The 5fφ level of NLi⁹⁺ at R = 4 bohr

An electron in ℝ³ has H = −½Δ − 7/r_A − 3/r_B in atomic units, with A and B fixed 4 apart. In ξ = (r_A+r_B)/4 and η = (r_B−r_A)/4, 5fφ has axial angular momentum m = 3, one node in ξ and no node in η. We enclose the 5fφ eigenvalue E.

Bounds are rounded outwards (lower ones down, upper ones up). Gaps and percentages come from the printed numbers, unless stated otherwise.

At R = 0 the level is the 5f state of charge 10, at −2. At large R, 5fφ becomes A's n = 5 parabolic state with n₁ = 1, n₂ = 0, at −49/50.

With E = −(1/8)p², 2r_Ar_B(H−E) splits into
X = −∂(ξ²−1)∂ + 9/(ξ²−1) + p²(ξ²−1) − 40ξ on ξ > 1 and Y = −∂(1−η²)∂ + 9/(1−η²) + p²(1−η²) − 16η on |η| < 1.
Let α be X's second eigenvalue, and β Y's lowest. Both grow with p, and they cancel at the p of 5fφ. So any p and λ with α ≥ λ ≥ −β prove E ≥ −(1/8)p², and the reverse inequalities prove the reverse.

For a lower bound take p = 3.49 and λ = −18, and put ν = 40/2p = 2000/349 and x = 6.98(ξ−1). Expand in Laguerre functions, f = x^(3/2) e^(−x/2) Σ cₖLₖ⁽³⁾(x), whose squared norms go as the binomials C(k+3,3). X is the diagonal 13.96(k+2) − ν(ν−1) − 40, plus D†D with D = x d/dx + x/2 − 1651/349, minus 31.41/(x+13.96). D†D is a sum of squares that link neighbouring k. The last term is −9/4 plus more squares, since f²x/(x+13.96) is the minimum of (f−d)² + xd²/13.96 over a second series d with coefficients dₖ. Dropping the squares that reach k ≥ 4 can only lower X + 18. It leaves a diagonal tail ≥ 32.4 and this form, exact in the proof and rounded here:
−23.44c₀² − 37.92c₁² + 44.80c₂² + 368.8c₃² + (3.231c₀ + 4c₁)² + 4(2.231c₁ + 5c₂)² + 10(1.231c₂ + 6c₃)² + 2.25(c₀ − d₀)² + 9(c₁ − d₁)² + 22.5(c₂ − d₂)² + 45(c₃ − d₃)² + 0.6447(d₀ − d₁)² + 3.223(d₁ − d₂)² + 9.670(d₂ − d₃)².
Gaussian elimination, here and below on the exact form, gives the pivots 2.89 (d₀), −12.5 (c₀), 12.7 (d₁), 13.2 (c₁), 34.1 (d₂), 26.0 (c₂), 51.3 (d₃), 542 (c₃). Each negative one counts an eigenvalue under λ, and with one negative pivot, α ≥ −18.

On series Σ (2l+1)uₗPₗ⁽³⁾(η) of associated Legendre functions, Y − 18 has the form Σ C(l+3,6)[(2l+1)(l²+l−34)uₗ² + 16(l+4)(uₗ−uₗ₊₁)² + 12.1801(l+4)(l+5)(uₗ−uₗ₊₂)²/(2l+3)]. Dropping the squares that reach l ≥ 9 leaves a tail ≥ 56 and this symmetric 6×6 band matrix:
l | diagonal | to l+1 | to l+2 | pivot
3 | 33.79 | −112 | −75.79 | 33.8
4 | 684.1 | −896 | −558.1 | 313
5 | 6133 | −4032 | −2361 | 1755
6 | 34269 | −13440 | −7503 | 12223
7 | 122061 | −36960 | – | 80658
8 | 342915 | – | – | 307031
With no negative pivot, β ≥ 18 and E ≥ −(1/8)(3.49)² ≥ −1.523.

For an upper bound keep every square, but set the coefficients with k ≥ 4 or l ≥ 9 to zero, which can only raise α and β. At p = 3.46, λ = −18.2 and ν = 1000/173, X + 18.2 gives
−24.00c₀² − 40.65c₁² + 36.78c₂² + 350.4c₃² + (3.280c₀ + 4c₁)² + 4(2.280c₁ + 5c₂)² + 10(1.280c₂ + 6c₃)² + 20(0.2803c₃)² + 2.25(c₀ − d₀)² + 9(c₁ − d₁)² + 22.5(c₂ − d₂)² + 45(c₃ − d₃)² + 0.6503(d₀ − d₁)² + 3.251(d₁ − d₂)² + 9.754(d₂ − d₃)² + 22.76d₃²,
with pivots 2.90 (d₀), −12.7 (c₀), 12.8 (d₁), 11.6 (c₁), 34.2 (d₂), −8.92 (c₂), 76.3 (d₃), 1341 (c₃), so α < −18.2. Y − 18.2 gives Σ C(l+3,6)[(2l+1)(l²+l−34.2)uₗ² + 16(l+4)(uₗ−uₗ₊₁)² + 11.9716(l+4)(l+5)(uₗ−uₗ₊₂)²/(2l+3)], which is about −18915 at (u₃, u₄, u₅, u₆, u₇, u₈) = (100, 26, 6, 1, 0, 0). So β < 18.2 and E < −1.496.

Keeping N Laguerre and L Legendre terms, and tuning p, gives these bounds on E. The spreads are the distances between the two bounds on α, and on β, at the true p.
N | L | α spread | β spread | lower | upper | gap/(−E) | time
0 | 0 | – | – | −3.01 | none | – | 7 ms
3 | 2 | 0.2 | 17 | −2.24 | −1.45 | 52% | 7 ms
3 | 4 | 0.2 | 2 | −1.576 | −1.505 | 4.7% | 6 ms
4 | 6 | 0.0002 | 0.01 | −1.51009 | −1.50972 | 0.025% | 7 ms
4 | 8 | 0.0002 | 3×10⁻⁵ | −1.5097430 | −1.5097358 | 0.00048% | 7 ms
5 | 10 | 8×10⁻⁷ | 3×10⁻⁸ | −1.509738242 | −1.509738216 | 1.7×10⁻⁶% | 8 ms
The first row, with no squares, solves 12p + 20/p − 400/p² = 46.25. With long cuts but one whole group of squares omitted, the bound is −1.92 without p²(1−η²) (27% too low), −1.90 without 16(1−η) (26% too low), −1.77 without D†D (17% too low) and −1.531 without the differences of the dₖ (1.4% too low).

Uncertified, the eigenfunctions of X and Y for 5fφ have ⟨ξ⟩ = 1.953, ⟨ξ²⟩ = 4.268, ⟨η⟩ = 0.456 and ⟨η²⟩ = 0.275. So ⟨1/r_A⟩ = (1/2)(1.953 + 0.456)/(4.268 − 0.275) = 0.302, ⟨1/r_B⟩ = (1/2)(1.953 − 0.456)/(4.268 − 0.275) = 0.187. Their unrounded values give ⟨−½Δ⟩ = 1.16 and, by the virial theorem, dE/dR = 0.086.

Changing B's charge at R = 4, cuts that reach a gap of 0.01% before rounding give:
Z_B | p | N | L | E
0 | 2.8 | 4 | 7 | [−0.98004, −0.97999]
0.75 | 3.0 | 4 | 7 | [−1.1067, −1.1066]
1.5 | 3.1 | 4 | 7 | [−1.2371, −1.2370]
2.25 | 3.3 | 4 | 7 | [−1.3714, −1.3713]
3 | 3.5 | 4 | 7 | [−1.5098, −1.5097]
3.75 | 3.6 | 4 | 7 | [−1.6528, −1.6526]
4.5 | 3.8 | 4 | 7 | [−1.8010, −1.8009]